TM gap above band 1 of a rectangular photonic crystal of round rods, with plane group p2mm

Light in the plane of an infinite crystal obeys −∇²E = (2πν)² εE, for the field perpendicular to the plane, where ν is 1 over the vacuum wavelength. The cell is spanned by perpendicular vectors of lengths 1 and 0.8. With centres in fractional coordinates, ε = 6 in a disc of radius 0.24 centred at (0, 1/2); and ε = 1 elsewhere. Bound max ν₁(k) and min ν₂(k) over the Brillouin zone.

Bounds, including that on |k|, are rounded outwards (lower ones down, upper ones up). So are the percentages that bound gap/midgap, which come from the printed bounds on ν.

Wave vectors are listed in the reciprocal basis, so exp(2πi G·r) is periodic for integers G = (h, j), and |G|² = h² + 1.5625j². The discs fill f = π×0.24²/0.8 ≈ 0.2262 of the cell. So ε has mean 2.131 and Fourier coefficients 5 × f F S, where F = 2J₁(x)/x at x = 2π|G| × radius, and S is the mean of exp(−2πi G·r) over the centres. These are the first few, with each entry calculated from unrounded values:

G | G² | x | F | S | coefficient
(1, 0) | 1 | 1.51 | 0.741 | 1 | 0.839
(0, 1) | 1.5625 | 1.88 | 0.617 | −1 | −0.698
(1, 1) | 2.5625 | 2.41 | 0.428 | −1 | −0.485
(2, 0) | 4 | 3.02 | 0.221 | 1 | 0.250
(2, 1) | 5.5625 | 3.56 | 0.064 | −1 | −0.072
(0, 2) | 6.25 | 3.77 | 0.013 | 1 | 0.015
(1, 2) | 7.25 | 4.06 | −0.044 | 1 | −0.049

Write [g] for a function's matrix in the kept plane waves. Ritz's method, with [ε], gives upper bounds. By Cauchy–Schwarz, multiplication by a positive g is at least the operator that is [1/g]⁻¹ on those waves and 0 on the rest. Apply that to g = c − ε, with a constant c > 6. The omitted waves then decouple and see ε = c. So replacing [ε] by c − [1/g]⁻¹ gives lower bounds, so long as each omitted wave has |k + G|² ≥ cν².

For example, at k = (1/2, 0) keep the two waves with |k + G|² = 0.25, the next having 1.8125. The better standing wave puts 0.2262 + 0.1677 of its square in the discs, so ν₁² ≤ 0.25/(0.3939×6 + 0.6061×1), or ν₁ ≤ 0.291. For ν = 0.276, c ≈ 23.79, and the replacement's larger eigenvalue is c − 1/(0.3939×0.056211 + 0.6061×0.043879) ≈ 3.272, at most |k|²/ν² ≈ 3.282. So ν₁ ≥ 0.276 there.

Symmetry and time reversal leave 1/4 of the zone, a quadrilateral with corners Γ = (0, 0), X = (1/2, 0), Y = (0, 1/2) and S = (1/2, 1/2). There |k| ≤ 0.801, so c = (least omitted |G| − 0.801)²/0.69², rounded down, serves up to ν = 0.69. Where a coarse search puts the edges:

waves | next G² | c | ν₁ at S | ν₂ at X | time
15 | 6.25 | 6.06 | [0.336, 0.384] | [0.343, 0.428] | 7 ms
47 | 18.0625 | 24.9 | [0.3797, 0.3816] | [0.4232, 0.4260] | 11 ms
133 | 55.0625 | 92 | [0.38123, 0.38149] | [0.42539, 0.42576] | 35 ms
353 | 140.5625 | 256 | [0.381418, 0.381474] | [0.425650, 0.425729] | 0.3 s

With 353 waves, the symmetry points and corners have:

k | vacuum ν² | ν₁ | ν₂
Γ | 0, 1 (×2) | [0.000, 0.001] | [0.637, 0.638]
X | 1/4 (×2) | [0.280, 0.281] | [0.425, 0.426]
Y | 0.39 (×2) | [0.343, 0.345] | [0.490, 0.491]
S | 0.64 (×4) | [0.381, 0.382] | [0.553, 0.554]

The quadratic form is convex in k. So on a triangle, the top Ritz value in the centre's lowest state is greatest at a corner, and bounds ν₁ from above. Five triangles give ν₁ ≤ 0.4331:

corners | its ν there
Γ, Y, (1/4, 1/4) | 0.0600, 0.4049, 0.2626
Γ, X, (1/4, 1/4) | 0.0468, 0.3281, 0.2643
(1/4, 1/4), Y, S | 0.2968, 0.3652, 0.4331
(1/4, 1/4), X, (1/2, 1/4) | 0.2789, 0.2944, 0.3414
(1/4, 1/4), (1/2, 1/4), S | 0.3010, 0.3339, 0.4233

For ν₂, take the lower-bound form, replace it by its tangent in k at the centre, and add a large penalty, of rank one, on its own lowest state there. The least eigenvalue is then at most ν₂², and concave in k, so it's least at a corner. Five triangles give ν₂ ≥ 0.3715:

corners | its ν there
Γ, Y, S | 0.5564, 0.4241, 0.4563
Γ, (1/4, 0), (1/4, 1/4) | 0.6279, 0.5168, 0.5360
(1/4, 0), X, (1/4, 1/4) | 0.5148, 0.3715, 0.5368
(1/4, 1/4), X, (1/2, 1/4) | 0.5328, 0.3753, 0.4715
(1/4, 1/4), (1/2, 1/4), S | 0.5189, 0.4764, 0.5138

Now bisect the worst cell repeatedly, each half keeping its parent's bound if that is better.

triangles | max ν₁ ≤ | min ν₂ ≥ | gap/midgap ≥ | time
2 + 2 | 0.4908 | 0.3457 | not proved | 0.2 s
5 + 5 | 0.4331 | 0.3715 | not proved | 0.7 s
20 + 20 | 0.3833 | 0.4247 | 10.2% | 3.0 s
80 + 80 | 0.3815 | 0.4256 | 10.9% | 13 s

So 0.3815 < ν < 0.4256 has no TM mode. Conversely ν₁ ≥ 0.381418 at S and ν₂ ≤ 0.425729 at X, which encloses both edges and limits the ratio to 11.0%. Before rounding, the cutoff's uncertainty in those two levels makes up nearly all of the enclosures' combined width. Those two Ritz states hold 94% and 39% of their electric energy where ε = 6.

TE modes fill this gap: band 1 runs from 0 at Γ to above 0.568 at S.

With 147 waves and other sizes:

radius | max ν₁ | min ν₂
0.21 | [0.403, 0.404] | [0.451, 0.452]
0.23 | [0.387, 0.389] | [0.434, 0.435]
0.25 | [0.375, 0.376] | [0.415, 0.417]
0.27 | [0.364, 0.365] | [0.396, 0.398]

Raising ε anywhere lowers every frequency, so 0.389 < ν < 0.415 stays free of TM modes even if each radius errs independently by up to 0.01.